Bounds on the charge gap of divinyl ether in the Pariser–Parr–Pople model

The molecule is C₄H₆O, with the SMILES C=COC=C. Its five heavy atoms, numbered in that order, have one π orbital each, and the four bonds are 1–2–3–4–5. The Hamiltonian is H = −t Σ hᵢⱼ + Σ εᵢnᵢ + U Σ nᵢ↑nᵢ↓ + Σ Vᵢⱼ(nᵢ − zᵢ)(nⱼ − zⱼ), where hᵢⱼ = Σσ (c†ᵢσ cⱼσ + h.c.) hops along a bond. Here t = 2.4 eV and U = 11.26 eV. The site energy εᵢ is −12 eV on oxygen 3, and 0 elsewhere. The core charge zᵢ is 2 on atom 3, and 1 elsewhere. The geometry is idealized as flat, with bonds of 1.4 Å and 120° angles; 1–2–3–4 and 2–3–4–5 are trans. The last sum has each pair of atoms once. At r Å apart, Vᵢⱼ is Ohno's form U/√(1 + (Ur/14.4)²) rounded to 0.01 eV, which at the shortest distances gives 7.59 eV at 1.40 Å, 5.25 eV at 2.425 Å and 3.67 eV at 3.704 Å.

E(N) is the lowest energy of this finite lattice model with N π electrons and any spin. We bound Δ = E(7) + E(5) − 2E(6), the model's ionization energy less its electron affinity.

Bounds are rounded outwards (lower ones down, upper ones up). Differences and percentages come from the printed numbers.

The Hückel levels are −12.923, −2.400, −1.897, 2.400 and 2.820 eV, so six free electrons close a shell below a gap of 4.297 eV. Atom by atom, the frontier orbitals are (0.54, 0.43, −0.20, 0.43, 0.54) at −1.897 eV and (0.50, −0.50, 0, 0.50, −0.50) at 2.400 eV. The interaction alone is least for occupations such as 12011, 12021 and 22021, with 5, 6 and 7 electrons.

energy | N = 5 | N = 6 | N = 7 | second difference
free electrons | −32.543 | −34.440 | −32.040 | 4.297
least interaction energy | −3.92 | −2.59 | 9.43 | 10.69
best determinant found (upper bounds) | −22.082 | −20.376 | −9.183 | 9.487
numerical eigenvector (upper bounds) | −22.535 | −21.046 | −9.489 | 10.068

The numerical eigenvectors have spins 1/2, 0 and 1/2. To prove Δ > 0, lower bounds on E(5) and E(7) must add up to more than 2×(−21.046) = −42.092 eV. For each N we minimize ⟨H⟩ over moments for which ⟨A†B⟩ is a positive semidefinite matrix and ⟨A†(Σnᵢ − N)⟩ = 0, averaging over the symmetry (1↔5, 2↔4), and verify the dual solution in interval arithmetic. For N = 5 and 7 every multiplet has a member with total Sᶻ = ½, so that is fixed too. Operators that lead to an impossible sector are set to annihilate the state. Rung 0 draws A and B from 1, cᵢσ, nᵢ, nᵢ↑nᵢ↓, cᵢ↑cᵢ↓ and the spins Sᵢ, and each later rung adds a family, all together with adjoints, spin-rotated images and i ↔ j.

rung | added | most moments | seconds | E(5) ≥ | E(6) ≥ | E(7) ≥ | Δ ≥ | Δ ≤
0 | – | 81 | 0.3 | −25.433 | −24.132 | −11.572 | 5.087 | 16.240
1 | nᵢ↓cᵢ↑ on the 5 atoms | 113 | 0.3 | −23.752 | −21.802 | −10.856 | 7.484 | 11.580
2 | c†c and cc on all 10 pairs (the D, Q and G conditions) | 319 | 1.6 | −22.558 | −21.059 | −9.491 | 10.043 | 10.094

Rung 0 is the first to prove Δ > 0. By the last, six electrons are favoured over both 5 and 7 for every chemical potential between −21.046 + 22.558 = 1.512 and −9.491 + 21.046 = 11.555 eV. From rung 0 on, the interaction provably widens the free gap of 4.297 eV. Rung 2 shows that the determinants' 9.487 eV is too low. The last brackets on the three energies are 0.023, 0.013 and 0.002 eV wide, which makes that on Δ 0.051 eV wide, or 0.51% of the trial states' |Δ|.

Rung 2 gives these bounds when it is told less about the sector.

rung 2 with | E(5) ≥ | E(6) ≥ | E(7) ≥ | Δ ≥ | Δ ≤
no condition on Sᶻ | −22.684 | −21.059 | −9.587 | 9.821 | 10.094
only ⟨Σnᵢ⟩ = N | −22.689 | −21.059 | −9.589 | 9.814 | 10.094

These are some of the last rung's uncertified moments, with the symmetry-averaged trial states' in brackets.

moment | N = 5 | N = 6 | N = 7
⟨n₁⟩ | 0.784 (0.782) | 1.083 (1.082) | 1.411 (1.411)
⟨n₂⟩ | 1.008 (1.009) | 1.025 (1.024) | 1.244 (1.244)
⟨n₃⟩ | 1.417 (1.417) | 1.783 (1.787) | 1.689 (1.689)
Σ⟨nᵢ↑nᵢ↓⟩ | 0.986 (0.999) | 1.585 (1.591) | 2.287 (2.287)